Weighted clusters for the spin-1/2 XXZ model on the trellis lattice with the diagonals of its squares, J = (−0.3, 0.5, −1, −1), Δ = −2

Spins 1/2 sit on the infinite trellis lattice with the diagonals of its squares. Its 2D cell has two sites (A1, A2), and A1(1,0) is A1 shifted by (1,0) cells. Each cell's seven bonds form four symmetry classes:
class 1, J₁ = −0.3: A1–A1(1,0), A2–A2(1,0) (making chains)
class 2, J₂ = 0.5: A1–A2(0,−1), A1–A2(1,−1) (making chains)
class 3, J₃ = −1: A1–A2 (making dimers)
class 4, J₄ = −1: A1–A2(1,0), A1–A2(−1,0) (diagonals, making chains)
H = Σ J (SˣᵢSˣⱼ + SʸᵢSʸⱼ + Δ SᶻᵢSᶻⱼ) counts each bond once, with Δ = −2 and ħ = 1. Bound the ground-state energy per site, e.

Bounds are rounded outwards (lower ones down, upper ones up). Unless stated otherwise, gaps and percentages come from the printed numbers.

Let t₁, t₂, t₃, t₄ be the means of ⟨SˣSˣ + SʸSʸ⟩ over each class and z₁, z₂, z₃, z₄ those of ⟨SᶻSᶻ⟩ over each class. Then e = −0.3 t₁ + 0.5 t₂ − 0.5 t₃ − t₄ + 0.6 z₁ − z₂ + z₃ + 2z₄. One bond splits by its total Sᶻ, with levels −0.3, 0, 0.15 in class 1; 0, 0.5, −0.25 in class 2; −1, 0, 0.5 in classes 3 and 4. Term by term, e ≥ −0.3 − 0.25 − (3/2) × 1 = −2.0500.

Any state bounds e from above. These repeat a unit along the given cell vectors, perhaps with commuting or disjoint gates on top, so that interval arithmetic can evaluate them on the infinite lattice.
optimized unit | repeated by | e ≤
four unentangled spins | (1,0) (1,−2) | −0.85 + 10⁻⁶
four spins with 14 commuting gates exp(−iθSᶻSᶻ), one a bond, in local axes | (1,0) (1,−2) | −0.9290
two 12-site clusters | (4,−2) (2,2) | −0.9252
one 16-site cluster joined by two 4-site gates | (4,0) (1,−2) | −0.9354

For Anderson's cluster bound, spread one cell's total couplings, −0.6 for t₁, 1 for t₂, −1 for t₃, −2 for t₄, 1.2 for z₁, −2 for z₂, 2 for z₃ and 4 for z₄, over the matching terms in a cluster, to make an operator W. Averaged over its symmetry copies, ⟨W⟩ = 2e in the ground state, so e ≥ λ/2 for its lowest eigenvalue λ. The weights can be tuned, and other terms added with weights that cancel over equivalent places, since neither changes that average. These are six of 50 clusters tried with tuned weights, each the best trade-off of bound and simplicity in its size range, except V, picked as a weaker contrast:
I, A1 with five of its seven neighbours: A1, A2, A1(1,0), A1(−1,0), A2(0,−1), A2(1,−1)
II, A1 with its seven neighbours: A1, A2, A1(1,0), A1(−1,0), A2(1,0), A2(−1,0), A2(0,−1), A2(1,−1)
III, A1 with its seven neighbours and two further sites: A1, A2, A1(1,0), A1(−1,0), A2(1,0), A2(−1,0), A2(0,−1), A2(1,−1), A1(2,0), A1(−2,0)
IV, A1 with its seven neighbours and four further sites: A1, A2, A1(1,0), A1(−1,0), A2(1,0), A2(−1,0), A2(0,−1), A2(1,−1), A1(2,0), A1(−2,0), A2(2,0), A2(−2,0)
V, a tetrahedron with eight of its ten neighbours: A1, A2, A1(1,0), A2(1,0), A1(−1,0), A2(−1,0), A1(2,0), A2(2,0), A2(0,−1), A1(1,1), A1(−1,1), A2(2,−1)
VI, a class-3 bond with its eight neighbours and four further sites: A1, A2, A1(1,0), A1(−1,0), A2(1,0), A2(−1,0), A1(0,1), A2(0,−1), A1(−1,1), A2(1,−1), A1(2,0), A1(−2,0), A2(2,0), A2(−2,0)

The table has certified lower bounds on e, with the number of free weights in brackets. The gap is from a row's best bound to the best trial state's energy, relative to that energy's magnitude, 0.9354.
cluster | sites | bonds by class | equal weights | tuned weights | added pair terms | added four-site terms | gap | seconds
I | 6 | 3+4+1+2 | −1.0164 | −1.0145 (4) | none free | −1.0142 (6) | 8.4% | 0.3
II | 8 | 5+4+3+4 | −1.0073 | −0.9708 (10) | −0.9664 (14) | −0.9644 (69) | 3.1% | 1
III | 10 | 7+4+3+6 | −0.9955 | −0.9506 (14) | −0.9496 (24) | not run | 1.5% | 1
IV | 12 | 9+4+5+8 | −0.9944 | −0.9484 (20) | −0.9473 (42) | not run | 1.3% | 7
V | 12 | 6+8+4+6 | −1.0010 | −0.9692 (8) | −0.9536 (12) | not run | 1.9% | 3
VI | 14 | 10+8+5+8 | −0.9844 | −0.9471 (12) | −0.9465 (22) | not run | 1.2% | 11
On VI, tuned weights close 76% of the gap from −0.9844 and added pair terms 1.2%. The 10 sites of III beat the 12 of V by 0.004.

Number the sites of II from 1 to 8. Each row's terms share its weight evenly.
for | terms | equal weight | mean in a ground state of that W | tuned weight
t₁ | 1–3, 1–4 | −0.24 | 0.074 | −1
t₁ | 2–5, 2–6 | −0.24 | 0.078 | 0.37
t₁ | 7–8 | −0.12 | 0.011 | 0.03
t₂ | 1–7, 1–8 | 0.5 | −0.030 | 1.35
t₂ | 3–8, 4–7 | 0.5 | −0.029 | −0.35
t₃ | 1–2 | −1/3 | 0.126 | −0.74
t₃ | 3–5, 4–6 | −2/3 | 0.202 | −0.26
t₄ | 1–5, 1–6 | −1 | 0.205 | −1.63
t₄ | 2–3, 2–4 | −1 | 0.225 | −0.37
z₁ | 1–3, 1–4 | 0.48 | 0.159 | −0.21
z₁ | 2–5, 2–6 | 0.48 | 0.152 | 0.85
z₁ | 7–8 | 0.24 | 0.238 | 0.56
z₂ | 1–7, 1–8 | −1 | 0.189 | −2.53
z₂ | 3–8, 4–7 | −1 | 0.189 | 0.53
z₃ | 1–2 | 2/3 | −0.161 | 2.06
z₃ | 3–5, 4–6 | 4/3 | −0.199 | −0.06
z₄ | 1–5, 1–6 | 2 | −0.201 | 3.12
z₄ | 2–3, 2–4 | 2 | −0.197 | 0.88
Equal weights let z₁ be 0.152 on 2–5 but 0.238 on the equivalent 7–8. Tuning gives these two terms the weights 0.43 and 0.56, and both means become 0.162 in a mixture of the tuned W's lowest states. For total Sᶻ = 0, 1, 2, 3, 4, W's lowest levels are −1.9424, −1.9416, −1.5296, −0.8473, 1.3000. With these rounded weights, interval Cholesky factorization proves W ≥ −1.9425, so e ≥ −0.9713. The table's −0.9708 comes from a separate certificate, with the weights tuned to seven decimals.

That optimum still tells apart operators that the lattice makes equivalent. Added terms equalize the sets (a), (b) and (c) in turn, each the best of up to four tried, using three of the four further free weights.
set | added terms | mean just before its turn | weight
(a) | SˣSˣ + SʸSʸ on 2–7, 2–8 | −0.064 | 0.181
(a) | SˣSˣ + SʸSʸ on 5–8, 6–7 | −0.131 | −0.181
(b) | Sᶻ₂Sᶻ₈, Sᶻ₂Sᶻ₇ | −0.170 | 0.327
(b) | Sᶻ₆Sᶻ₇, Sᶻ₅Sᶻ₈ | −0.174 | −0.327
(c) | SˣSˣ + SʸSʸ on 3–4 | 0.076 | 0.153
(c) | SˣSˣ + SʸSʸ on 5–6 | 0.071 | −0.153
The 18 earlier weights are now −1.4, 0.898, −0.098, 1.433, −0.433, −0.81, −0.19, −1.451, −0.549, −0.393, 1.168, 0.425, −2.649, 0.649, 2.297, −0.297, 3.101, 0.899. With this rounding, W ≥ −1.9334, so e ≥ −0.9667, a gain of 0.0046. With unrounded weights, the three steps bring 89.3%, 5.4% and 5.3% of the gain. The table's −0.9664 comes from a separate certificate, with all 14 free weights tuned to seven decimals.

The best lower bound is the table's entry for VI with added pair terms, whose certificate isn't printed. So −0.9465 ≤ e ≤ −0.9354, which is 0.0854 to 0.0965 below the unentangled state's −0.85. Diagonalizing 16 sites with periods (4,0) (1,−2) gives an uncertified −0.9436.
uncertified mean | optimum of cluster VI | best trial state | difference × coefficient in e
t₁ | 0.0499 | 0.0272 | 0.0068
t₂ | −0.0292 | −0.0024 | 0.0134
t₃ | 0.1508 | 0.1206 | 0.0151
t₄ | 0.1384 | 0.1096 | 0.0288
z₁ | 0.1885 | 0.2114 | 0.0137
z₂ | 0.1922 | 0.2108 | −0.0186
z₃ | −0.2104 | −0.2258 | −0.0154
z₄ | −0.2068 | −0.2232 | −0.0328
The last column adds up to 0.0110, which differs from cluster VI's gap of 0.0111 owing to rounding.

Retuning cluster IV, without added terms, at other values of Δ gives these bounds, beside some of its uncertified means:
Δ | e ≥ | z₁ | z₂ | z₃ | z₄
−3.5 | −1.5358 | 0.24 | 0.24 | −0.24 | −0.24
−3 | −1.3326 | 0.23 | 0.23 | −0.24 | −0.24
−2.5 | −1.1345 | 0.22 | 0.22 | −0.23 | −0.23
−1.5 | −0.8000 | 0.09 | 0.10 | −0.14 | −0.13
−1 | −0.7240 | 0.0004 | −0.003 | −0.07 | −0.07
0 | −0.6462 | −0.02 | −0.03 | −0.05 | −0.04
Used as a trial state at another Δ, the original ground state has energy e + (−0.3 z₁ + 0.5 z₂ − 0.5 z₃ − z₄)(Δ + 2), which can't be below that row's bound. Since e ≤ −0.9354, Δ = −1.5 gives −0.3 z₁ + 0.5 z₂ − 0.5 z₃ − z₄ ≥ (−0.8000 + 0.9354)/0.5 ≥ 0.270 and Δ = −3 gives −0.3 z₁ + 0.5 z₂ − 0.5 z₃ − z₄ ≤ (−1.3326 + 0.9354)/(−1) ≤ 0.398.